One qubit and two modes with transverse and rotating-wave coupling

With Pauli matrices X, Y, Z and untruncated oscillators a and b, in units of a's quantum,
H = 0.5Z + a†a + b†b + 0.4X(a + a†) + [(0.8X − 0.8iY)b† + h.c.].
Bound the ground energy E from below, by sums of squares and by constraints on the ground state's moments.

Bounds are rounded outwards (lower ones down, upper ones up). Gaps and percentages come from the printed numbers, unless stated otherwise.

H is real and commutes with Z(−1)^(a†a + b†b). A Ritz state with up to 8 quanta gives E ≤ −1.19095989, which is S ≈ 0.691 below the uncoupled level at −0.500. Dropping the squares A†A with A = 0.4X + a and A†A with A = 0.8X − 0.8iY + b leaves −1.44 − 0.78Z, so E ≥ −2.2200, a gap of 1.5 S.

Any other squares A†A may be dropped too, if what remains acts on the qubit alone. Letting A combine a, a†, b, b† and qubit operators of the same symmetry gives −1.6149, closing 59% of that gap. Further terms in A, the best pair first:
Zb and Zb†: −1.2153, 98% closed (in their place, the pair with Za would reach about −1.5348).
Za and Za†: −1.2045, 99% closed.

Pruned and rounded, such a certificate is H = R + Σ Qᵢⱼvᵢ†vⱼ, with Q positive semidefinite and given by its lower triangle:
v = (X, iY, a, a†, b, b†, Zb, Zb†),
Q = [0.81; −0.11, 0.15; 0.3, −0.01, 0.97; 0.1, −0.01, 0, 0.03; 0.33, −0.04, −0.04, 0.03, 0.23; 0.28, 0, −0.03, 0.04, 0.14, 0.15; −0.45, 0.19, −0.04, −0.07, −0.14, −0.13, 0.46; 0.31, 0, 0.07, 0.04, 0.13, 0.14, −0.14, 0.16].
Expanding reproduces H's terms with oscillators, for example:
Xa: 0.3 + 0.1 = 0.4
Xb: 0.33 + 0.28 + 0.19 = 0.8
iYb: 0.45 + 0.31 + 0.04 = 0.8
a†a: 0.97 + 0.03 = 1
b†b: 0.23 + 0.15 + 0.46 + 0.16 = 1
iYa: 0.01 − 0.01 = 0
ab: −0.03 + 0.03 = 0
b†a: −0.04 + 0.04 = 0
b²: 0.14 − 0.14 = 0
Zab: 0.07 − 0.07 = 0
What remains is R = −1.3, so E ≥ −1.3. This short version closes 89% of the first gap.

Allowing every A that is linear in the oscillators is the same as minimizing ⟨H⟩ over moments of degree 2 with all ⟨A†A⟩ ≥ 0, and gives −1.2045. An eigenstate also has ⟨[H, O]⟩ = 0, which that optimum violates. Of the most violated cases, these four gain most, with shares from unrounded bounds:
[H, Xa] = −0.4 − Xa + iYa + 1.6(Zab − Zb†a) has the mean 0.11. Imposed alone, it closes 25% of what is left.
[H, iYa] = −0.4Z + Xa − iYa − 0.8(Za² + Za†a) − 1.6(Zab + Zb†a) has the mean −0.12. Imposed alone, it closes 17% of what is left.
[H, Xb] = −0.8 − 0.8Z − Xb + iYb + 1.6(Zb² − Zb†b) has the mean 0.11. Imposed alone, it closes 9.4% of what is left.
[H, iYb] = −0.8 − 0.8Z + Xb − iYb − 0.8(Zab + Za†b) − 1.6(Zb² + Zb†b) has the mean −0.093. Imposed alone, it closes 5.3% of what is left.
A ground state has ⟨O†[H, O]⟩ ≥ 0 as well, since O cannot lower its energy. The cases that limit the fourth moments are
O = a²: ⟨0.8Xa†²a + 2a†²a²⟩ ≤ 0.
O = ab: ⟨0.8Xa†b†a − 0.8iYa†b†a + 0.4Xa†b†b + 2a†b†ab⟩ ≤ 0.
O = b²: ⟨1.6Xb†²b − 1.6iYb†²b + 2b†²b²⟩ ≤ 0.

In the table O runs over the products whose commutator fits the degree, and ⟨Oᵢ†[H, Oⱼ]⟩ is a positive matrix.
constraints | moments | lower bound | gap/S | time
degree 2: squares | 17 | −1.2045 | 0.020 | 9 ms
and [H, O] | 17 | −1.1990 | 0.012 | 10 ms
and O†[H, O] | 17 | −1.1990 | 0.012 | 20 ms
degree 4: squares alone | 75 | −1.2045 | 0.020 | 40 ms
and O†[H, O] for O = a², ab, b² | 75 | −1.19109 | 1.9e-4 | 30 ms
and [H, O] | 75 | −1.191020 | 8.7e-5 | 40 ms
and O†[H, O] | 75 | −1.19096003 | 2.0e-7 | 70 ms
Squares of degree 4 alone gain nothing, as their quartic terms cannot cancel. The solver's residuals are bounded with the ground state's ‖aᵏψ‖ ≤ 0.4ᵏ and ‖bᵏψ‖ ≤ 1.6ᵏ, which follow from taking those powers for O. Maximizing ⟨H⟩ under the last row's constraints gives E ≤ −1.1890 with no trial state.

With ⟨H⟩ held below the Ritz bound, the sixth row encloses these moments of the equal mixture of ground states:
moment | first row's optimum (uncertified) | proved
⟨Z⟩ | −0.008 | [−0.0133, −0.0130]
⟨Xa⟩ | −0.279 | [−0.2383, −0.2380]
⟨Xb⟩ | −0.585 | [−0.5341, −0.5337]
⟨iYb⟩ | −0.420 | [−0.4423, −0.4418]
⟨a²⟩ | 0.112 | [0.0952, 0.0953]
⟨a†a⟩ | 0.085 | [0.0657, 0.0660]
⟨b†b⟩ | 0.548 | [0.5016, 0.5021]